Zero-point isotope shift between ²⁴Mg⁸⁰Se and ²⁶Mg⁸⁰Se

The ¹Σ⁺ state of ²⁴Mg⁸⁰Se, not rotating, is modelled in cm⁻¹ on the whole line by

H = −1.79101 d²/dx² + V, V = 24050y² + 800y³ − 300y⁵, y = 1 − e⁻ˣ < 1.

Here x = 1.4(r − 2.286) for a bond length r in Å, and the reduced mass 18.4482 u gives the kinetic coefficient K = 1.79101. V was fitted to CCSD(T)/def2-TZVPP energies from 2.03 to 2.63 Å (rms error 0.4 cm⁻¹ about its unrounded minimum) and made to keep a single well outside that range; the rounded numbers define H.

For ²⁶Mg⁸⁰Se (reduced mass 19.6077 u) V is the same and K = 1.6851. With E(K) the lowest eigenvalue, bound Δ = E(1.79101) − E(1.6851), and the rms spread of r in ²⁴Mg⁸⁰Se. All claims are about this model, not about experiment.

Bounds, including derived ones and any figure marked "at least", are rounded outwards (lower ones down, upper ones up). Percentages of Δ come from the printed bounds, and ⟨V⟩ is the printed upper bound less the kinetic energy.

Sturm's theorem gives V ≥ 23556(y + 0.0002)² − 0.05, a Morse curve, so at each K used below

E(K) ≥ 1.0002√(23556K) − K/4 − 0.05.

This is 204.94 for ²⁴Mg⁸⁰Se and 198.80 for ²⁶Mg⁸⁰Se. The state exp(−px − be⁻ˣ) has kinetic energy Kp/2. For ²⁴Mg⁸⁰Se, p = 115.42 and b = 115.9 give 103.359187 and ⟨V⟩ ≈ 103.749287, so E ≤ 207.108474, with energy variance 0.3281. For ²⁶Mg⁸⁰Se, p = 119.02 and b = 119.5 give 100.280301 and ⟨V⟩ ≈ 100.623897, so E ≤ 200.904198, with energy variance 0.3075. From V ≥ 23500y², the next levels are at least 611.4 and 593.1. Temple's inequality subtracts 0.3281/404.29 and 0.3075/392.20, leaving the lower bounds 207.107662 and 200.903413.

Subtracting gives 4.0 ≤ Δ ≤ 8.4 with the Morse bound. But H is linear in K, so E(K) is concave, and the slope Δ/0.10591 lies between those of chords reaching a distance h further out on either side, to fictitious masses. Errors in E are then multiplied by 0.10591/h, while curvature costs more as h grows. With h = 0.3, the Morse formula gives E(2.09101) ≥ 221.4 and E(1.3851) ≥ 180.27, so

(221.4 − 207.108474)/0.3 ≤ Δ/0.10591 ≤ (200.904198 − 180.27)/0.3, or 5.0 ≤ Δ ≤ 7.3.

The table repeats this with three grades of bound on E, each also calculated at the fictitious masses. The last multiplies the trial state by a sextic in y (4 ms per mass), which gives [207.1081902, 207.1081903] and [200.9039245, 200.9039246] for the two real ones.

Δ from | Morse | Temple | Temple, 7 functions
subtraction | [4.0, 8.4] | [6.2034, 6.2051] | [6.2042656, 6.2042658]
h = 0.8 | [5.2, 7.6] | [5.5, 7.4] | [5.5, 7.4]
h = 0.3 | [5.0, 7.3] | [5.87, 6.62] | [5.87, 6.62]
h = 0.07 | [2.7, 9.5] | [6.05, 6.37] | [6.05, 6.37]
h = 0.02 | [−6, 18] | [6.08, 6.33] | [6.09, 6.32]
h = 0.003 | [−71, 81] | [6.07, 6.34] | [6.10, 6.31]

With the Morse bound, chords at h = 0.3 narrow the width from 71% of Δ to 37%. With Temple's, subtraction (0.027% of Δ) beats the best chords (4.0%, at h = 0.02). With 7 functions, subtraction (3.2×10⁻⁶% of Δ) beats the best chords (3.4%, at h = 0.003). The table's best ends give 6.2042656 ≤ Δ ≤ 6.2042658 cm⁻¹. The harmonic rule √24050·(√1.79101 − √1.6851) = 6.229930 is too high by at least 0.025; less the Morse term 0.10591/4 it is 6.203453, too low by at least 0.00081.

The slope dE/dK is ⟨−d²/dx²⟩. Chords to K = 1.79101 ± 0.002, with 11 functions, put it between 57.681 and 57.714, so Heisenberg's inequality gives Var x ≥ 1/(4·57.714). In the other direction, the sum rule Σₙ(Eₙ − E₀)|x₀ₙ|² = 1.79101 gives Var x ≤ 1.79101/(E₁ − E₀). From V ≥ 23500y², E₂ ≥ 1014, and Lehmann's method with 10 functions proves E₁ − E₀ ≥ 411.672. Dividing by the scale 1.4 Å⁻¹, the rms spread of r in ²⁴Mg⁸⁰Se lies in [4.701, 4.712] pm. A grid solution has 4.707 pm, with 0.41% of the sum rule beyond n = 1 (both uncertified). The harmonic value 4.69194 pm is too low by at least 0.0090 pm.

Gaps and ratios use the printed bounds unless stated. Intermediate decimals and uncertified values are each rounded from full precision, but the Morse term is subtracted from the harmonic rule as printed.